Density-matrix bounds for cyanodiazene (HNNCN) as H–N1–N2 bends, (8e, 7o)

The model geometry is planar Cs, with these bond lengths in Å: N1–N2 1.20; C–N2 1.36; C–N3 1.16; N1–H 1.03. Angles: N2–C–N3 180°, C–N2–N1 122°, H–N1–N2 107°. Dihedral: C–N2–N1–H 180°. From there the angle H–N1–N2 is set to θ = 90°, 105°, 120°, 135°, 150°, 165° and 180°, the two arms turning rigidly in the molecular plane. At each point H is the Coulomb Hamiltonian of 8 electrons in the 7 natural orbitals of a ¹A′ CASSCF/def2-SVP solution, with 10 inner orbitals (10 a′) kept full. This finite model is defined by its integrals in double precision, and its lower bounds say nothing about the continuum.

Orbitals at 105° (Cs labels; main atomic weights):
1 (a′): on N3; N3 2s 55%, N3 2p 40%
2 (a″): π(C–N); C 2p 45%, N3 2p 37%
3 (a′): in-plane π(C–N3); N3 2p 55%, C 2p 42%
4 (a″): π(N1–N2); N1 2p 44%, N2 2p 38%
5 (a″): π*(N1–N2); N1 2p 45%, N2 2p 31%
6 (a′): in-plane π*(C–N3); C 2p 52%, N3 2p 44%
7 (a″): π*(C–N); C 2p 43%, N3 2p 31%

E(θ) is H's lowest singlet eigenvalue, in millihartree (mEh) from −201.534 hartree. The correlation energy will mean its depth below the restricted Hartree–Fock solution of H that is reached from Φ, the closed-shell determinant of these orbitals with most weight in that state. How do the lower bounds hold up along this path, and do MP2 or coupled cluster fall below them?

Energy bounds are rounded outwards (lower ones down, upper ones up), and MP2, CCSD and CCSD(T) energies towards E. The bounds' gaps, and the percentages that follow, come from the printed numbers.

⟨H⟩ is linear in the one- and two-electron density matrices (the moments), so its minimum under conditions that every state obeys is a lower bound, here certified in interval arithmetic. The minimizing moments are called the optimum. With annihilators a, occupations n = a†a and their total N, ⟨B†B⟩ ≥ 0 for any linear combination B of monomials aa (D), a†a† (Q) or a†a (G). For aaa (T1) or a†aa (T2), the three-electron terms cancel in ⟨B†B + BB†⟩ ≥ 0. The moments are spin-invariant, and obey the sum rules ⟨X(N − 8)⟩ = ⟨XS_z⟩ = 0 for X = 1 or a†a.

Full CI gives the trial state Ψ (¹A′), which is numerically exact, so the gaps below are the lower bounds' own slack.
θ | natural occupations | weight of Φ | correlation energy | E ≤
90° | 1.99 1.94 1.94 1.90 0.10 0.06 0.06 | 0.89 | 127 | −111.702
105° | 1.99 1.94 1.94 1.90 0.11 0.06 0.06 | 0.89 | 127 | −127.719
120° | 1.99 1.94 1.94 1.90 0.11 0.06 0.06 | 0.89 | 127 | −121.603
135° | 1.99 1.94 1.94 1.90 0.11 0.06 0.06 | 0.89 | 128 | −100.506
150° | 1.99 1.94 1.94 1.90 0.11 0.06 0.06 | 0.89 | 127 | −72.942
165° | 1.99 1.94 1.94 1.90 0.11 0.06 0.06 | 0.89 | 127 | −49.698
180° | 1.99 1.94 1.94 1.90 0.11 0.06 0.06 | 0.89 | 127 | −41.788

Lower bounds, with each gap as a share of the correlation energy:
θ | DQ | DQG | DQG+T1 | DQG+T1+T2
90° | −525 (325%) | −118.06 (5.0%) | −114.97 (2.6%) | −112.557 (0.67%)
105° | −544 (328%) | −134.12 (5.0%) | −131.00 (2.6%) | −128.574 (0.67%)
120° | −540 (329%) | −128.03 (5.1%) | −124.89 (2.6%) | −122.458 (0.67%)
135° | −518 (326%) | −106.94 (5.0%) | −103.79 (2.6%) | −101.360 (0.67%)
150° | −489 (328%) | −79.38 (5.1%) | −76.22 (2.6%) | −73.793 (0.67%)
165° | −463 (325%) | −56.14 (5.1%) | −52.96 (2.6%) | −50.545 (0.67%)
180° | −454 (325%) | −48.23 (5.1%) | −45.05 (2.6%) | −42.633 (0.67%)
mean seconds | 0.06 | 0.1 | 0.3 | 1.8

Next is the DQG optimum, uncertified. An eigenvalue is the least value of a condition's mean square over B with coefficients of norm 1 (– if above −10⁻⁵).
θ | DQG gap | largest difference from Ψ's occupations | T1 eigenvalue | T2 eigenvalue | gap closed by T1
90° | 6.358 | 0.015 | −0.0077 | −0.012 | 49%
105° | 6.401 | 0.015 | −0.0077 | −0.012 | 49%
120° | 6.427 | 0.015 | −0.0078 | −0.012 | 49%
135° | 6.434 | 0.015 | −0.0078 | −0.012 | 49%
150° | 6.438 | 0.015 | −0.0078 | −0.012 | 49%
165° | 6.442 | 0.015 | −0.0078 | −0.012 | 49%
180° | 6.442 | 0.015 | −0.0078 | −0.012 | 49%

At 105°, Ψ has the leading weights |2222000⟩ 0.891, |2220200⟩ 0.031, |2202020⟩ 0.016 (digits are occupations of that point's natural orbitals, in order). The DQG optimum violates T2, for example on orbitals 3 [in-plane π(C–N3)], 6 [in-plane π*(C–N3)] and 7 [π*(C–N)]. For B = a†₇↑a₆↑a₃↑ (braces are anticommutators), {B†, B} = n₃↑n₆↑(1−n₇↑) + (1−n₃↑)(1−n₆↑)n₇↑ = n₇↑ + n₃↑n₆↑ − n₃↑n₇↑ − n₆↑n₇↑ has the mean 0.003 in Ψ, but −0.003 in that optimum. Alone, this inequality gives E ≥ −134.00, closing 1.9% of the gap.

That optimum also violates T1, for example on orbitals 2 [π(C–N)], 3 [in-plane π(C–N3)] and 6 [in-plane π*(C–N3)]. Take B₁ = a₆↓a₃↑a₂↑ and B₂ = a₆↑a₃↑a₂↓.
rounded mean of | Ψ | DQG
{B₁†, B₁} = n₂↑n₃↑n₆↓ + (1−n₂↑)(1−n₃↑)(1−n₆↓) = 1 − n₂↑ − n₃↑ − n₆↓ + n₂↑n₃↑ + n₂↑n₆↓ + n₃↑n₆↓ | 0.0095 | 0.0044
{B₂†, B₂} = n₂↓n₃↑n₆↑ + (1−n₂↓)(1−n₃↑)(1−n₆↑) | 0.0031 | −0.0008
{B₁†, B₂} = [n₃↑ + (1−n₃↑)]a†₂↑a†₆↓a₆↑a₂↓ = a†₂↑a†₆↓a₆↑a₂↓ | 0.0026 | 0.0052
The last column's −0.0008 for B₂ is already impossible, and the cross term makes it worse. For B = B₁ − B₂, ⟨B†B + BB†⟩ = 0.0044 − 0.0008 − 2×0.0052 = −0.0068, against 0.0074 in Ψ. Alone, this 2×2 block gives E ≥ −134.03, closing 1.4% of the gap.

At 180°, Ψ has the leading weights |2222000⟩ 0.890, |2220200⟩ 0.034, |2202020⟩ 0.016. The DQG optimum violates T2, for example on orbitals 3 [in-plane π(C–N3)], 6 [in-plane π*(C–N3)] and 7 [π*(C–N)]. For B = a†₇↑a₆↑a₃↑, {B†, B} = n₃↑n₆↑(1−n₇↑) + (1−n₃↑)(1−n₆↑)n₇↑ = n₇↑ + n₃↑n₆↑ − n₃↑n₇↑ − n₆↑n₇↑ has the mean 0.003 in Ψ, but −0.003 in that optimum. Alone, this inequality, the better of two tried, gives E ≥ −48.12, closing 1.7% of the gap.

MP2, CCSD (iterated from the CISD amplitudes) and CCSD(T) are floating-point values for the same H, on the restricted Hartree–Fock solution that Φ relaxes to.
θ | HOMO–LUMO gap (hartree) | MP2 | CCSD | CCSD(T)
90° | 0.59 | −81.1 | −110.03 | −110.69
105° | 0.59 | −96.8 | −126.03 | −126.71
120° | 0.59 | −90.6 | −119.91 | −120.60
135° | 0.59 | −69.4 | −98.82 | −99.50
150° | 0.59 | −41.8 | −71.27 | −71.94
165° | 0.58 | −18.5 | −48.03 | −48.71
180° | 0.58 | −10.5 | −40.13 | −40.80
All the values shown lie above the upper bounds, and so above E.

One point's lower bound and another's upper bound enclose E(180°) − E(105°), which the trial energies put at 85.931.
conditions | at least | at most | width over that
DQG | −48.23 − (−127.719) = 79.489 | −41.788 − (−134.12) = 92.332 | 15%
DQG+T1 | −45.05 − (−127.719) = 82.669 | −41.788 − (−131.00) = 89.212 | 7.6%
DQG+T1+T2 | −42.633 − (−127.719) = 85.086 | −41.788 − (−128.574) = 86.786 | 2.0%
DQG+T1 proves that 105° is the lowest of these points in this orbital space, whereas DQG cannot rule out 120°.